Two-electron density-matrix bounds for selenium dioxide (SeO₂), (12e, 9o)

The model geometry is C2v, with these bond lengths in Å: each Se–O 1.60. Angle: O1–Se–O2 115°. H is the Coulomb Hamiltonian of 12 electrons in the 9 natural orbitals of a ¹A₁ CASSCF/cc-pVDZ solution, with 19 inner orbitals (10 a₁, 1 a₂, 3 b₁, 5 b₂) kept full. This finite model is defined by its integrals in double precision, and its lower bounds say nothing about the continuum.

Orbitals (C2v labels; main atomic weights):
1 (b₂): mixed; O 2p 78%, Se 4p 21%
2 (a₁): in-plane π(Se–O); O 2p 73%, Se 4p 15%
3 (b₁): π(Se–O); Se 4p 51%, O 2p 48%
4 (a₁): in-plane π*(Se–O); O 2p 69%, Se 4p 24%
5 (b₂): σ(Se–O); O 2p 90%
6 (a₂): nonbonding π; O 2p 98%
7 (b₁): π*(Se–O); O 2p 51%, Se 4p 47%
8 (a₁): σ*(Se–O); Se 4p 39%, O 2p 34%
9 (b₂): σ*(Se–O); Se 4p 59%, O 2p 24%

The determinant Φ with occupations |222222000⟩ lies at −2549.3935 hartree. E is H's lowest singlet eigenvalue, in millihartree (mEh) from there, and −E will be called the correlation energy. How closely does each positivity condition bound E, and what does it forbid?

Energy bounds are rounded outwards (lower ones down, upper ones up). The gaps and percentages that follow come from the printed numbers, and are rounded down where marked ≥.

⟨H⟩ is linear in the one- and two-electron density matrices (the moments), so its minimum under conditions that every state obeys is a lower bound, here certified in interval arithmetic. The minimizing moments are called the optimum. With annihilators a, occupations n = a†a and their total N, ⟨B†B⟩ ≥ 0 for any linear combination B of monomials aa (D), a†a† (Q) or a†a (G). For aaa (T1) or a†aa (T2), the three-electron terms cancel in ⟨B†B + BB†⟩ ≥ 0. The moments are spin-invariant, and obey the sum rules ⟨X(N − 12)⟩ = ⟨XS_z⟩ = 0 for X = 1 or a†a. So the 12 electrons form 21 singlet and 45 triplet pairs, and the 6 holes 6 and 9. The 492 distinct moments fill blocks of these sizes.
operators | A₁ | A₂ | B₁ | B₂
D, Q, spin 0 | 16 | 9 | 9 | 11
D, Q, spin 1 | 7 | 9 | 9 | 11
G, spin 0 | 23 | 18 | 18 | 22
G, spin 1 | 23 | 18 | 18 | 22
T1, spin 1/2 | 62 | 58 | 58 | 62
T1, spin 3/2 | 19 | 25 | 21 | 19
T2, spin 1/2 | 189 | 175 | 176 | 189
T2, spin 3/2 | 81 | 83 | 79 | 81

H couples Φ by V = 170 mEh to a function with occupations |222220200⟩ that lies Δ = 568 above it, so those two alone reach about Δ/2 − √(V² + Δ²/4) = −47. Full CI (666 ¹A₁ functions) gives a state Ψ with the leading weights |222222000⟩ 0.886, |222220200⟩ 0.032, |222211110⟩ 0.018, |222121101⟩ 0.012, |222112011⟩ 0.0063, |220222200⟩ 0.0059 and occupations 1.986, 1.985, 1.970, 1.966, 1.956, 1.893, 0.137, 0.060, 0.046. Ψ proves E ≤ −171.941 and is numerically exact, so a lower bound's gap to that is its own slack. Among cheaper upper bounds, CISD (56 functions) gives −147, CISDT (202 functions) gives −163.9 and CISDTQ (455 functions) gives −170.42.

In the ladder, Pauli caps each spin orbital at one electron. An eigenvalue is the least value of a condition's mean square over B with coefficients of norm 1, and the last column has those below −10⁻⁵ of the next two conditions, at each optimum.
conditions | E ≥ | gap | gap over −E | seconds | eigenvalues
D | −15190 | 15018.059 | 8734% | 0.1 | Q −5.0, G −30
D+Pauli | −13825 | 13653.059 | 7941% | 0.09 | Q −1.0, G −10
DQ | −1217 | 1045.059 | 608% | 0.1 | G −1.9, T1 −0.47
DG | −218.9 | 46.959 | 27% | 0.2 | Q −0.11, T1 −0.091
DQG | −187.01 | 15.069 | 8.8% | 0.2 | T1 −0.0064, T2 −0.011
DQG+T1 | −184.97 | 13.029 | 7.6% | 0.6 | T2 −0.0083
DQG+T2 | −173.163 | 1.222 | 0.71% | 3.2 | –
DQG+T1+T2 | −173.163 | 1.222 | 0.71% | 5.2 | –

D alone lets orbital 5 [σ(Se–O)] hold 4.84 electrons, and Pauli closes 9.1% of the D gap.

The D+Pauli optimum violates Q, for example on orbital 6 [nonbonding π]. For B = a†₆↑a†₆↓, B†B = (1−n₆↑)(1−n₆↓) = 1 − n₆↑ − n₆↓ + n₆↑n₆↓ has the mean 0.035 in Ψ, but −0.990 in that optimum. In all, Q closes 92% of the D+Pauli gap. Imposing this inequality alone gains next to nothing.

The DQ optimum violates G, for example on orbitals 8, 9 [σ*(Se–O)]. Take B₁ = a†₉↑a₈↑ and B₂ = a†₉↓a₈↓.
rounded mean of | Ψ | DQ
B₁†B₁ = n₈↑(1−n₉↑) = n₈↑ − n₈↑n₉↑ | 0.027 | −0.018
B₂†B₂ = n₈↓(1−n₉↓) = n₈↓ − n₈↓n₉↓ | 0.027 | −0.018
B₁†B₂ = a†₈↑a₉↑a†₉↓a₈↓ = −a†₈↑a†₉↓a₉↑a₈↓ | 0.002 | −0.078
The last column's −0.018 for B₁ is already impossible, and the cross term makes it worse. For B = B₁ + B₂, ⟨B†B⟩ = −0.018 − 0.018 − 2×0.078 = −0.192, against 0.058 in Ψ. In all, G closes 99% of the DQ gap. Imposing this 2×2 block alone gains next to nothing. All of G on these 2 orbitals gives E ≥ −1214, or 0.3% of the gain from G.

The DG optimum violates Q, for example on orbitals 6 [nonbonding π] and 7 [π*(Se–O)]. Take B₁ = a†₇↑a†₇↓ and B₂ = a†₆↑a†₆↓.
rounded mean of | Ψ | DG
B₁†B₁ = (1−n₇↑)(1−n₇↓) = 1 − n₇↑ − n₇↓ + n₇↑n₇↓ | 0.909 | 0.878
B₂†B₂ = (1−n₆↑)(1−n₆↓) = 1 − n₆↑ − n₆↓ + n₆↑n₆↓ | 0.035 | 0.025
B₁†B₂ = a₇↓a₇↑a†₆↑a†₆↓ = a†₆↑a†₆↓a₇↓a₇↑ | −0.173 | −0.211
In the last column the cross term's size exceeds the Cauchy–Schwarz limit √(0.878×0.025) = 0.148. For B = B₁ + 3B₂, ⟨B†B⟩ = 0.878 + 9×0.025 − 6×0.211 = −0.163, against 0.186 in Ψ. In all, Q closes 68% of the DG gap. Imposing this 2×2 block alone gives E ≥ −218.7, or 0.6% of the gain from Q. All of Q on these 2 orbitals gives E ≥ −218.7, or 0.6% of that gain.

The DQG optimum violates T1, for example on orbitals 1 [mixed], 2 [in-plane π(Se–O)], 3 [π(Se–O)], 4 [in-plane π*(Se–O)], 7 [π*(Se–O)] and 9 [σ*(Se–O)]. Take B₁ = a₄↑a₃↑a₁↑, B₂ = a₉↑a₇↑a₂↑ and B₃ = a₉↑a₇↑a₄↑, with {B₁†, B₂} = 0 (braces are anticommutators).
rounded mean of | Ψ | DQG
{B₁†, B₁} = n₁↑n₃↑n₄↑ + (1−n₁↑)(1−n₃↑)(1−n₄↑) = 1 − n₁↑ − n₃↑ − n₄↑ + n₁↑n₃↑ + n₁↑n₄↑ + n₃↑n₄↑ | 0.9637 | 0.9562
{B₂†, B₂} = n₂↑n₇↑n₉↑ + (1−n₂↑)(1−n₇↑)(1−n₉↑) | 0.0100 | 0.0083
{B₃†, B₃} = n₄↑n₇↑n₉↑ + (1−n₄↑)(1−n₇↑)(1−n₉↑) | 0.0042 | 0.0030
{B₁†, B₃} = [n₄↑ + (1−n₄↑)]a†₁↑a†₃↑a₉↑a₇↑ = a†₁↑a†₃↑a₉↑a₇↑ | −0.0296 | −0.0266
{B₂†, B₃} = [n₇↑n₉↑ − (1−n₇↑)(1−n₉↑)]a†₂↑a₄↑ = −(1 − n₇↑ − n₉↑)a†₂↑a₄↑ | 0.0036 | 0.0052
For B = B₁ − 12B₂ + 21B₃, the last column gives ⟨B†B + BB†⟩ = 0.9562 + 144×0.0083 + 441×0.0030 − 42×0.0266 − 504×0.0052 = −0.2636, against 1.1983 in Ψ. In all, T1 closes 14% of the DQG gap. Imposing this 3×3 block alone gives E ≥ −186.99, or 1.0% of the gain from T1. All of T1 on these 6 orbitals gives E ≥ −186.97, or 2.0% of that gain.

The DQG optimum violates T2, for example on orbitals 2 [in-plane π(Se–O)], 3 [π(Se–O)], 5 [σ(Se–O)], 7 [π*(Se–O)] and 8 [σ*(Se–O)]. Take B₁ = a†₃↓a₅↑a₂↑ and B₂ = a†₇↓a₈↑a₅↑.
rounded mean of | Ψ | DQG
{B₁†, B₁} = n₂↑(1−n₃↓)n₅↑ + (1−n₂↑)n₃↓(1−n₅↑) = n₃↓ − n₂↑n₃↓ + n₂↑n₅↑ − n₃↓n₅↑ | 0.0122 | 0.0157
{B₂†, B₂} = n₅↑(1−n₇↓)n₈↑ + (1−n₅↑)n₇↓(1−n₈↑) | 0.0070 | 0.0006
{B₁†, B₂} = −[n₅↑ + (1−n₅↑)]a†₂↑a†₇↓a₈↑a₃↓ = −a†₂↑a†₇↓a₈↑a₃↓ | 0.0053 | 0.0061
In the last column the cross term's size exceeds the Cauchy–Schwarz limit √(0.0157×0.0006) = 0.0031. For B = B₁ − 2B₂, ⟨B†B + BB†⟩ = 0.0157 + 4×0.0006 − 4×0.0061 = −0.0063, against 0.0190 in Ψ. In all, T2 closes 92% of the DQG gap. Imposing this 2×2 block alone gives E ≥ −186.99, or 0.1% of the gain from T2. All of T2 on these 5 orbitals gives E ≥ −186.69, or 2.3% of that gain.

The DQG+T1 optimum violates T2, for example on orbitals 3 [π(Se–O)], 6 [nonbonding π], 7 [π*(Se–O)] and 8 [σ*(Se–O)]. Take B₁ = a†₆↓a₆↑a₃↑, B₂ = a†₈↓a₈↑a₇↑ and B₃ = a†₆↓a₇↑a₆↑, with {B₁†, B₂} = 0.
rounded mean of | Ψ | DQG+T1
{B₁†, B₁} = n₃↑n₆↑(1−n₆↓) + (1−n₃↑)(1−n₆↑)n₆↓ = n₆↓ + n₃↑n₆↑ − n₃↑n₆↓ − n₆↑n₆↓ | 0.0166 | 0.0147
{B₂†, B₂} = n₇↑n₈↑(1−n₈↓) + (1−n₇↑)(1−n₈↑)n₈↓ | 0.0163 | 0.0087
{B₃†, B₃} = n₆↑(1−n₆↓)n₇↑ + (1−n₆↑)n₆↓(1−n₇↑) | 0.0028 | 0.0034
{B₁†, B₃} = −[n₆↑(1−n₆↓) − (1−n₆↑)n₆↓]a†₃↑a₇↑ = −(n₆↑ − n₆↓)a†₃↑a₇↑ | 0.0054 | 0.0062
{B₂†, B₃} = −[n₇↑ + (1−n₇↑)]a†₆↓a†₈↑a₈↓a₆↑ = −a†₆↓a†₈↑a₈↓a₆↑ | −0.0018 | −0.0044
For B = B₁ − B₂ − 2B₃, the last column gives ⟨B†B + BB†⟩ = 0.0147 + 0.0087 + 4×0.0034 − 4×0.0062 − 4×0.0044 = −0.0054, against 0.0153 in Ψ. In all, T2 closes 91% of the DQG+T1 gap. Imposing this 3×3 block alone gains next to nothing. All of T2 on these 4 orbitals gains next to nothing.

The optima's moments, here and above, are uncertified. In this selection, n with no arrow counts both spins, and S is an orbital's spin.
rounded mean of | Ψ | DQG+T1+T2 | DQG+T1 | DQG | DQ
n₁ | 1.986 | 1.986 | 1.979 | 1.979 | 1.710
n₂ | 1.985 | 1.985 | 1.979 | 1.979 | 1.657
n₃ | 1.970 | 1.969 | 1.965 | 1.963 | 1.763
n₄ | 1.966 | 1.965 | 1.959 | 1.958 | 1.445
n₅ | 1.956 | 1.955 | 1.949 | 1.949 | 1.423
n₆ | 1.893 | 1.891 | 1.879 | 1.878 | 1.090
n₇ | 0.137 | 0.141 | 0.171 | 0.174 | 1.179
n₈ | 0.060 | 0.062 | 0.068 | 0.066 | 0.889
n₉ | 0.046 | 0.047 | 0.052 | 0.055 | 0.844
a†₇↑a†₇↓a₆↓a₆↑ | −0.173 | −0.174 | −0.196 | −0.196 | −0.044
a†₇↑a†₇↓a₃↓a₃↑ | −0.075 | −0.076 | −0.084 | −0.084 | 0.007
a†₈↑a†₈↓a₅↓a₅↑ | −0.071 | −0.072 | −0.085 | −0.083 | −0.222
S₆·S₇ | −0.024 | −0.024 | −0.020 | −0.019 | 0.000
S₅·S₈ | −0.020 | −0.020 | −0.019 | −0.019 | −0.015

So −173.163 ≤ E ≤ −171.941. CISD provably holds at least 147/187.01 ≥ 78.6% of the correlation energy by DQG, and 147/173.163 ≥ 84.8% by DQG+T1+T2.